Bounds on the magnetization curve of the spin-1/2 Heisenberg antiferromagnet on the stacked triangular lattice, J = (3/4, 1)

Spins 1/2 sit on the infinite stacked triangular lattice (identical layers directly above each other). Its 3D cell has one site (A), and A(1,0,0) is A shifted by (1,0,0) cells. Each cell's four bonds form two symmetry classes:
class 1, J₁ = 3/4: A–A(1,0,0), A–A(0,1,0), A–A(1,−1,0) (in a layer, making sheets)
class 2, J₂ = 1: A–A(0,0,1) (between layers, making chains)
H = Σ J Sᵢ·Sⱼ − h Σ Sᶻᵢ counts each bond once, with ħ = 1. Bound the ground-state energy per site e at every h ≥ 0, and the field h* at which all spins become polarized.

Decimal bounds and ranges are rounded outwards (lower ends down, upper ends up). Gaps and the trial energy's size come from the rounded bounds.

Let c₁, c₂ be the mean of ⟨S·S⟩ over each class, and m that of ⟨Sᶻ⟩. Then e = (9/4)c₁ + c₂ − hm. A piece with total spin T has Tᶻ ≤ T, so any rising line under its levels, plotted against T, is an operator inequality in Tᶻ. Averaged over the piece's symmetry copies, it holds for these means in any state. S₁, S₂, … are a piece's spins as listed, and a sum of spins shares its letter with its quantum number.

The bond A–A(1,0,0) has levels −3/4, 1/4 at T = 0, 1, so c₁ ≥ max[−3/4, 2m − 3/4].
The bond A–A(0,0,1) likewise gives c₂ ≥ max[−3/4, 2m − 3/4].
(a) On the triangle {A, A(1,0,0), A(0,1,0)}, T = S₁+S₂+S₃ gives S₁·S₂ + S₁·S₃ + S₂·S₃ = (1/2)T(T+1) − 9/8. Its lowest level for each T is −3/4, 3/4 at T = 1/2, 3/2, and Tᶻ averages to 3m. So
  3c₁ ≥ max[−3/4, (9/2)m − 3/2].
(b) On the 5-site piece {A, A(0,0,1), A(0,0,−1), A(1,0,0), A(0,1,0)}, K = S₄+S₅, L = S₂+S₃+K and T = S₁+L give 2S₁·L + S₄·S₅ = T(T+1) − L(L+1) + (1/2)K(K+1) − 3/2. Its lowest level for each T is −11/4, −11/4, 9/4 at T = 1/2, 3/2, 5/2, and Tᶻ averages to 5m. So
  5c₁ + 4c₂ ≥ max[−11/4, 25m − 41/4].

Minimizing e under these, with c₁ ≤ 1/4, c₂ ≤ 1/4 and |m| ≤ 1/2, gives a broken line:
h | optimal c₁, c₂ | optimal m | e ≥
0 to 3/2 | −1/4, −3/8 | 1/6 | −15/16 − (1/6)h
3/2 to 43/8 | −29/124, −49/124 | 11/62 | −457/496 − (11/62)h
above 43/8 | 1/4, 1/4 | 1/2 | 13/16 − (1/2)h
As e is concave in h, and its slope is at least −1/2, only the corners need proof, each by a positive combination of the inequalities:
  h = 0: e = c₁ + (1/4)(5c₁ + 4c₂) ≥ −1/4 − 11/16 = −15/16
  h = 3/2: e = (1/2)(2c₁ − 3m) + (1/4)(5c₁ + 4c₂) ≥ −1/2 − 11/16 = −19/16
  h = 43/8: e = (c₂ − 2m) + (9/8)(2c₁ − 3m) ≥ −3/4 − 9/8 = −15/8

Trial states give upper bounds. In the cone state the spins have an azimuth advancing by 120°, 240° and 180° per cell along the axes, and one polar angle θ. So e ≤ −(17/32) sin²θ + (13/16) cos²θ − (1/2)h cos θ, which is least at cos θ = (8/43)h, up to 1.
State 1 has all spins up: c₁ = 1/4, c₂ = 1/4 and m = 1/2, so e ≤ 13/16 − (1/2)h.

The pieces are added one at a time below. Gaps are relative to 0.531, the size of the trial energy at h = 0. The last column is what the inequalities allow once e is at most the trial energy, before that is rounded.
h | e ≥ from bonds | with (a) | with (b) | e ≤ | gap | m over its saturated value
0 | −2.438 | −1.313 | −0.938 | −0.531 (cone) | 77% | ≤ 0.50
1 | −2.438 | −1.313 | −1.105 | −0.577 (cone) | 99% | ≤ 0.60
2 | −2.438 | −1.313 | −1.277 | −0.717 (cone) | 105% | ≤ 0.69
3 | −2.438 | −1.480 | −1.454 | −0.949 (cone) | 95% | ≤ 0.78
4 | −2.438 | −1.646 | −1.632 | −1.275 (cone) | 67% | 0.16 to 0.88
5 | −2.438 | −1.813 | −1.809 | −1.694 (cone) | 22% | 0.30 to 0.97

Above h = 43/8 the lower bound equals the polarized state's energy, so h* ≤ 43/8 = 5.375. The cone is lower than that state up to h = 43/8. So h* = 43/8 exactly.